Weighted cluster bounds for the extended Hubbard model on a chain with triangles and five sites per cell at n = 1

Spin-½ electrons move on an infinite one-dimensional lattice with sites A, B, C, D and E in each cell. Each cell's bonds, with the far end's cell offset in brackets, are of four types:
  α: A–B, C–E
  β: A–D, C–D
  γ: B–D, D–E
  δ: E–B(1)
Coordination numbers are 2 for A and C, 3 for B and E, and 4 for D.

  H = Σ_bonds [−t T_ij + V q_i q_j] + Σ_sites (U/2) q_i²,

with T_ij = Σ_σ (c†_iσ c_jσ + h.c.) and q_i = n_i − 1. Here t = 1, V = 1 and U = 16. There is n = 1 electron per site, and e is the ground-state energy per site. How well do clusters of 2 to 7 sites bound e from below?

Bounds are rounded outwards (lower ones down, upper ones up), and levels are rounded down unless marked “about”. Unless stated otherwise, gaps and percentages come from the printed numbers.

Single bonds. Sharing each site's terms equally among its bonds writes H as a sum of two-site operators h.
  α, 2 per cell (1 = A, 2 = B): h = −T_12 + q_1 q_2 + 4 q_1² + (8/3) q_2². With N = 0 to 4 electrons the lowest levels are 23/3, 10/3 − (1/3)√13 ≥ 2.1314, 17/6 − (1/6)√433 ≥ −0.6348, 10/3 − (1/3)√13 ≥ 2.1314 and 23/3.
  β, 2 per cell (1 = A, 2 = D): h = −T_12 + q_1 q_2 + 4 q_1² + 2 q_2². The levels are 7, 3 − √2 ≥ 1.5857, 2.5 − 0.5√41 ≥ −0.7016, 3 − √2 ≥ 1.5857 and 7.
  γ, 2 per cell (1 = B, 2 = D): h = −T_12 + q_1 q_2 + (8/3) q_1² + 2 q_2². The levels are 17/3, 7/3 − (1/3)√10 ≥ 1.2792, 11/6 − (1/6)√265 ≥ −0.8799, 7/3 − (1/3)√10 ≥ 1.2792 and 17/3.
  δ, 1 per cell (1 = E, 2 = B): h = −T_12 + q_1 q_2 + (8/3)(q_1² + q_2²). The levels are 19/3, 5/3, 13/6 − (1/6)√313 ≥ −0.7820, 5/3 and 19/3.
The minima add, so e ≥ [2 × (−0.6348) + 2 × (−0.7016) + 2 × (−0.8799) − 0.782]/5 ≥ −1.0430.

Upper bounds come from trial states. Uncorrelated sites, filled at random so as to minimize just the on-site terms, have energy 0. A Hartree–Fock state in a doubled cell (local spins up to 0.49, hardly any net spin) gives e ≤ −0.14561. Matrix-product states of bond dimension 16, 40 and 100 give e ≤ −0.19573, −0.19590 and −0.19591. A gap is the distance from a lower bound to −0.19591, relative to the energy 0.19591 gained over the uncorrelated sites.

Anderson's clusters. Averaging a ground state over the lattice's symmetries keeps its energy and gives equivalent terms equal means. The equivalent sites are A ~ C and B ~ E. So if a cluster operator h has the same total coefficient, for each type of term, as one cell of H − μ Σ q_i, then 5e = ⟨h⟩, which is at least the lowest level λ of h over all sectors of particle number and Sᶻ. Each bound has its own best μ, and a cluster's means refer to a mixture of the lowest states of h with the right density. Several clusters (I, II, …) may share h, and then their λ add. In equal sharing, each of them counts once for every symmetric copy that it has per cell. The table gives the lower bound on e when each total is shared equally, and when the shares are optimized. Sites are named by position, so B1 is site B of cell 1.
row | sites | shape | bonds | largest sector | equal weights | optimized | gap | seconds
(a) | A0 B0 D0; C0 E0 B1 | triangle; path | 1α 1β 1γ; 1α 1δ | 9 | −0.46035 | −0.38157 | 95% | 0.1
(b) | C0 D0 E0 B1 | triangle, one dangling site | 1α 1β 1γ 1δ | 36 | −0.30499 | −0.26133 | 33% | <0.1
(c) | A0 C0 D0 E0 B1 | triangle, two dangling sites | 1α 2β 1γ 1δ | 100 | −0.37728 | −0.22305 | 14% | 0.1
(d) | A0 B0 C0 D0 E0 B1 | two triangles, one dangling site | 2α 2β 2γ 1δ | 400 | −0.25758 | −0.20166 | 2.9% | 0.8
(e) | A0 B0 C0 D0 E0 A1 B1 | two triangles, two dangling sites | 3α 2β 2γ 1δ | 1225 | −0.24981 | −0.20105 | 2.6% | 5
(f) | E0 A1 B1 C1 D1 E1 B2 | two triangles, two dangling sites | 2α 2β 2γ 2δ | 1225 | −0.23026 | −0.19944 | 1.8% | 2
With equal weights (c) loses to some smaller cluster. Optimized, (c) with 5 sites beats every equal-weight row.

Number the sites as listed, from 1. Row (a) has bonds α 12, β 13, γ 23 in I and α 12, δ 23 in II. Its optimized weights, at μ = −4.68, round to
  h on I = −2 T_12 − 2 T_13 − 2 T_23 + 15.91 q_1² + 7.92 q_2² + 8 q_3² − 1.07 q_1 q_2 + 2 q_1 q_3 + 2 q_2 q_3 + 9.36 q_1 + 5.12 q_2 + 4.68 q_3.
  h on II = −T_23 + 0.09 q_1² + 5.58 q_2² + 2.5 q_3² + 3.07 q_1 q_2 + q_2 q_3 + 2.13 q_2 + 2.11 q_3.
With 0, 1, 2, … electrons the lowest levels are about 15.60, 5.03, −1.382, −1.382, 10.32, 27.12, 53.92 on I; 8.00, 0.32, −0.527, −0.526, −0.529, 4.54, 16.48 on II. The proved minima give e ≥ [−1.38212 − 0.52928]/5 = −0.38228. A separate certificate, not shown, has less rounded coefficients, and its own minima over all particle numbers give −0.38157.

Row (c) has bonds α 24, β 13 23, γ 34, δ 45. Its optimized weights, at μ = −0.04, round to
  h = −2 T_24 − 0.24 T_13 − 1.76 T_23 − 2 T_34 − T_45 + 0.78 q_1² + 15.22 q_2² + 16.05 q_4² − 0.05 q_5² + 8 q_3² + 2 q_2 q_4 + 5.15 q_1 q_3 − 3.15 q_2 q_3 + 2 q_3 q_4 + q_4 q_5 − 0.06 q_1 + 0.14 q_2 + 0.08 q_4 + 0.04 q_3.
The levels are about 46.80, 24.69, 10.61, −0.26, −1.107, −1.115, −1.119, −0.40, 11.61, 25.25, 47.20. The proved minimum gives e ≥ −1.11943/5 ≥ −0.22389. A separate certificate with less rounded coefficients gives −0.22305.

Row (d) has bonds α 12 35, β 14 34, γ 24 45, δ 56. Its optimized weights, at μ = 0.08, round to
  h = −0.415 T_12 − 1.585 T_35 − 0.755 T_14 − 1.245 T_34 − 0.595 T_24 − 1.405 T_45 − T_56 + 3.601 q_1² + 12.399 q_3² + 0.025 q_2² + 15.812 q_5² + 0.163 q_6² + 8 q_4² − 2.612 q_1 q_2 + 4.612 q_3 q_5 + 0.263 q_1 q_4 + 1.737 q_3 q_4 − 0.995 q_2 q_4 + 2.995 q_4 q_5 + q_5 q_6 − 0.09 q_1 − 0.07 q_3 − 0.033 q_2 − 0.206 q_5 + 0.079 q_6 − 0.08 q_4.
The levels are about 47.40, 22.12, 7.37, 0.42, −0.85, −1.008, −1.008, −1.009, −0.70, 0.34, 7.55, 21.84, 46.60. The proved minimum gives e ≥ −1.00858/5 ≥ −0.20172. A separate certificate with less rounded coefficients gives −0.20166.

Row (f) has bonds α 23 46, β 25 45, γ 35 56, δ 13 67. In its certificate, at μ = 0.135, h is the sum over rows of the coefficient times the average of the operators.
operators | equal share | mean at equal shares (uncertified) | optimized coefficient, rounded
q_i² on B and E, total 16:
  q_1², q_7² | 1/2 | 0.01 | −0.069
  q_3², q_6² | 1/2 | 0.05 | 16.069
q_i on B and E, total −0.27:
  q_1, q_7 | 1/2 | 0.00002 | 0.005
  q_3, q_6 | 1/2 | −0.00002 | −0.275
The terms that leave no choice add −2(T_23 + T_46)/2 − 2(T_25 + T_45)/2 − 2(T_35 + T_56)/2 − (T_13 + T_67)/2 + 16(q_2² + q_4²)/2 + 8 q_5² + 2(q_2 q_3 + q_4 q_6)/2 + 2(q_2 q_5 + q_4 q_5)/2 + 2(q_3 q_5 + q_5 q_6)/2 + (q_1 q_3 + q_6 q_7)/2 − 0.27(q_2 + q_4)/2 − 0.135 q_5.
The levels are about 47.67, 33.86, 22.40, 12.80, 4.70, −0.93, −0.993, −0.997, −0.997, −0.92, 4.99, 12.80, 23.05, 33.39, 46.32. The proved minimum gives e ≥ −0.99718/5 ≥ −0.19944. Equal weights let ⟨q_3²⟩ exceed ⟨q_1²⟩ by 0.04, and the optimum brings both to about 0.03.

Reweighting (f) gains 0.03082, or 90% of its gap at equal weights. By the unrounded bounds of separate runs, reweighting only q_i² gives over 99% of that gain and only q_i gives under 1%.

The gap 0.00353 of (f) splits among the terms of H by the difference of their uncertified means:
term | coefficient per site | mean in the bound | in the best trial state | part of the gap
T_ij on α bonds | −0.4 | 0.27283 | 0.26871 | 0.00165
T_ij on β bonds | −0.4 | 0.35551 | 0.35806 | −0.00102
T_ij on γ bonds | −0.4 | 0.13610 | 0.12525 | 0.00434
T_ij on δ bonds | −0.2 | 0.45277 | 0.42999 | 0.00456
q_i² on A and C | 3.2 | 0.02108 | 0.02078 | −0.00096
q_i² on B and E | 3.2 | 0.02824 | 0.02706 | −0.00378
q_i² on D | 1.6 | 0.03245 | 0.03144 | −0.00162
q_i q_j on α bonds | 0.4 | −0.00879 | −0.00871 | 0.00003
q_i q_j on β bonds | 0.4 | −0.01153 | −0.01162 | −0.00004
q_i q_j on γ bonds | 0.4 | −0.00430 | −0.00399 | 0.00012
q_i q_j on δ bonds | 0.2 | −0.01498 | −0.01393 | 0.00021
These approximate parts add up to 0.00349.

Result: −0.19944 ≤ e ≤ −0.19591, a gap of 1.8%. The lower bound comes from row (f), as worked above. The best mean-field energy found, −0.14561, is too high by 0.05030 to 0.05383.